Magnetization curves of an Ising model on the triangular bilayer, with J₁, J₁′ and J₂

The infinite triangular bilayer consists of the integer points (x, y, z) with z = 0 or 1, with metric R² = x² + xy + y² + z². Each site has a spin σ = ±1, and H = Σ J σᵢσⱼ, counting each pair once, with couplings labelled by symmetry class.

class | R² | example | pairs per site
1 | 1 | (0,0,0) to (1,0,0), Δz = 0 | 3
1′ | 1 | (0,0,0) to (0,0,1), Δz = ±1 | 1/2
2 | 2 | (0,0,0) to (1,0,1) | 3

Bound the least energy per site E₀ at each magnetization M from 0 to 1, for (J₁, J₁′, J₂) = (4, 3, −4), (4, −3, 1), (5, 3, 3) and (3, 3, 1).

With spatial averages M = ⟨σ⟩ and C = ⟨σᵢσⱼ⟩, the energy per site is E = 3J₁C₁ + (1/2)J₁′C₁′ + 3J₂C₂. An inequality that holds in every state of a small cluster can be averaged over all the cluster's symmetry images. That makes it a linear constraint on these moments in any configuration, periodic or not. Below, a, b, c, … are the values on a cluster's sites, in order, and brackets give the classes of their pairs. Coexisting domains of two structures attain the chord between their points (M, E). Kanamori's method proves a chord to be E₀ by writing E minus the chord as a sum of nonnegative terms.

For (4, 3, −4), E = 12C₁ + (3/2)C₁′ − 12C₂. A search of periodic cells suggests these structures, with moments (M, C₁, C₁′, C₂):
I: σ = −1 only where y + z ≡ 0 mod 2 (4-site cell); (0, −1/3, −1, 1/3); E = −19/2
II: σ = −1 only where x − y + z ≡ 0 mod 3 (6-site cell); (1/3, −1/3, −1/3, 1/3); E = −17/2
III: σ = +1 everywhere; (1, 1, 1, 1); E = 3/2

On the pair a (0,0,0), b (0,0,1) [in class 1′], L₁ = ⟨(1−a)(1−b)⟩ = 1 − 2M + C₁′ ≥ 0.
On the triangle a (0,0,0), b (0,1,0), c (1,0,1) [ab in class 1; ac, bc in 2], ⟨(a+b−c)²⟩ = 3 + 2C₁ − 4C₂ ≥ 1, as the sum is odd, so L₂ = 1 + C₁ − 2C₂ ≥ 0.
On (0,0,0), (1,0,0), (0,1,0) [all pairs in class 1], (a+b+c)² ≥ 1 gives L₃ = 1 + 3C₁ ≥ 0.
Chord I–II is exact, as E − (3M − 19/2) = (3/2)L₁ + 6L₂ + 2L₃ ≥ 0.
On (0,0,0), (1,0,0) [in class 1], L₄ = ⟨(1−a)(1−b)⟩ = 1 − 2M + C₁ ≥ 0.
Chord II–III is exact, as E − (15M − 27/2) = (3/2)L₁ + 6L₂ + 6L₄ ≥ 0.

So in a field, with energy E − hM, M = 0 for 0 < h < 3, M = 1/3 for 3 < h < 15 and M = 1 for h > 15. A linear program at fixed M also bounds E₀, starting from the range that the one-site moment leaves each term alone (Fréchet's inequalities). The table gives its bound at the M of I and II as larger clusters are admitted, and the worst gap there, relative to the 19/2 by which I beats a random arrangement with the same M, which has E = 0.

M | 0 | 1/3 | gap
each term alone (Fréchet) | −51/2 | −33/2 | 168%
plus L on ≤ 3 sites | −19/2 | −17/2 | 0

For (4, −3, 1), E = 12C₁ − (3/2)C₁′ + 3C₂. The candidates are:
IV: σ = +1 only where x − y ≡ 0 mod 3 (6-site cell); (−1/3, −1/3, 1, −1/3); E = −13/2
V: σ = −1 only where x − y ≡ 0 mod 3 (6-site cell); (1/3, −1/3, 1, −1/3); E = −13/2
III: M = 1, E = 27/2

On the sites of L₂, (a+b+c)² ≥ 1 gives L₅ = 1 + C₁ + 2C₂ ≥ 0.
Chord IV–V is exact, as E + 13/2 = (7/2)L₃ + (3/2)L₅ + (3/2)(1 − C₁′) ≥ 0.
On (0,0,0), (1,0,1) [in class 2], L₆ = ⟨(1−a)(1−b)⟩ = 1 − 2M + C₂ ≥ 0.
Chord V–III is exact, as E − (30M − 33/2) = 12L₄ + 3L₆ + (3/2)(1 − C₁′) ≥ 0.
So M = 1/3 for 0 < h < 30 and M = 1 for h > 30.

For (5, 3, 3), E = 15C₁ + (3/2)C₁′ + 9C₂. The candidates are:
VI: σ = −1 only at (0,0,0), (0,0,1), (0,1,1), with periods (1,1,0), (−1,2,0) (6-site cell); (0, −1/3, 1/3, −1/3); E = −15/2
V: M = 1/3, E = −13/2
VII: σ = −1 only at (0,0,0), with periods (1,1,0), (−1,2,0) (6-site cell); (2/3, 1/3, 1/3, 1/3); E = 17/2
III: M = 1, E = 51/2

On a (0,0,0), b (1,0,0), c (0,1,0), d (0,0,1), e (1,0,1), f (0,1,1) [ab, ac, bc, de, df, ef in 1; ad, be, cf in 1′; ae, af, bd, bf, cd, ce in 2], ⟨(a+b+c+d+e+f−1)²⟩ = 7 − 12M + 12C₁ + 6C₁′ + 12C₂ ≥ 1, so L₇ = 1 − 2M + 2C₁ + C₁′ + 2C₂ ≥ 0.
Chord VI–V is exact, as E − (3M − 15/2) = 3L₃ + 3L₅ + (3/2)L₇ ≥ 0.
On the sites of L₇, ⟨(a+b+c+d+e+f−3)²⟩ = 15 − 36M + 12C₁ + 6C₁′ + 12C₂ ≥ 1, so L₈ = 7 − 18M + 6C₁ + 3C₁′ + 6C₂ ≥ 0.
Chord V–VII is exact, as E − (45M − 43/2) = 12L₄ + 6L₆ + (1/2)L₈ ≥ 0.
Chord VII–III is exact, as E − (51M − 51/2) = (3/2)L₁ + 15L₄ + 9L₆ ≥ 0.
So M = 0 for 0 < h < 3, M = 1/3 for 3 < h < 45, M = 2/3 for 45 < h < 51 and M = 1 for h > 51.

For (3, 3, 1), E = 9C₁ + (3/2)C₁′ + 3C₂. The candidates are:
I: M = 0, E = −7/2
II: M = 1/3, E = −5/2
VII: M = 2/3, E = 9/2
III: M = 1, E = 27/2

Chord I–II is exact, as E − (3M − 7/2) = 2L₃ + (3/2)L₇ ≥ 0.
Chord II–VII is exact, as E − (21M − 19/2) = 6L₄ + (1/2)L₈ ≥ 0.
Chord VII–III is exact, as E − (27M − 27/2) = (3/2)L₁ + 9L₄ + 3L₆ ≥ 0.
So M = 0 for 0 < h < 3, M = 1/3 for 3 < h < 21, M = 2/3 for 21 < h < 27 and M = 1 for h > 27.

The searches whose results were kept took 0.01 s, with candidate clusters and inequalities already listed.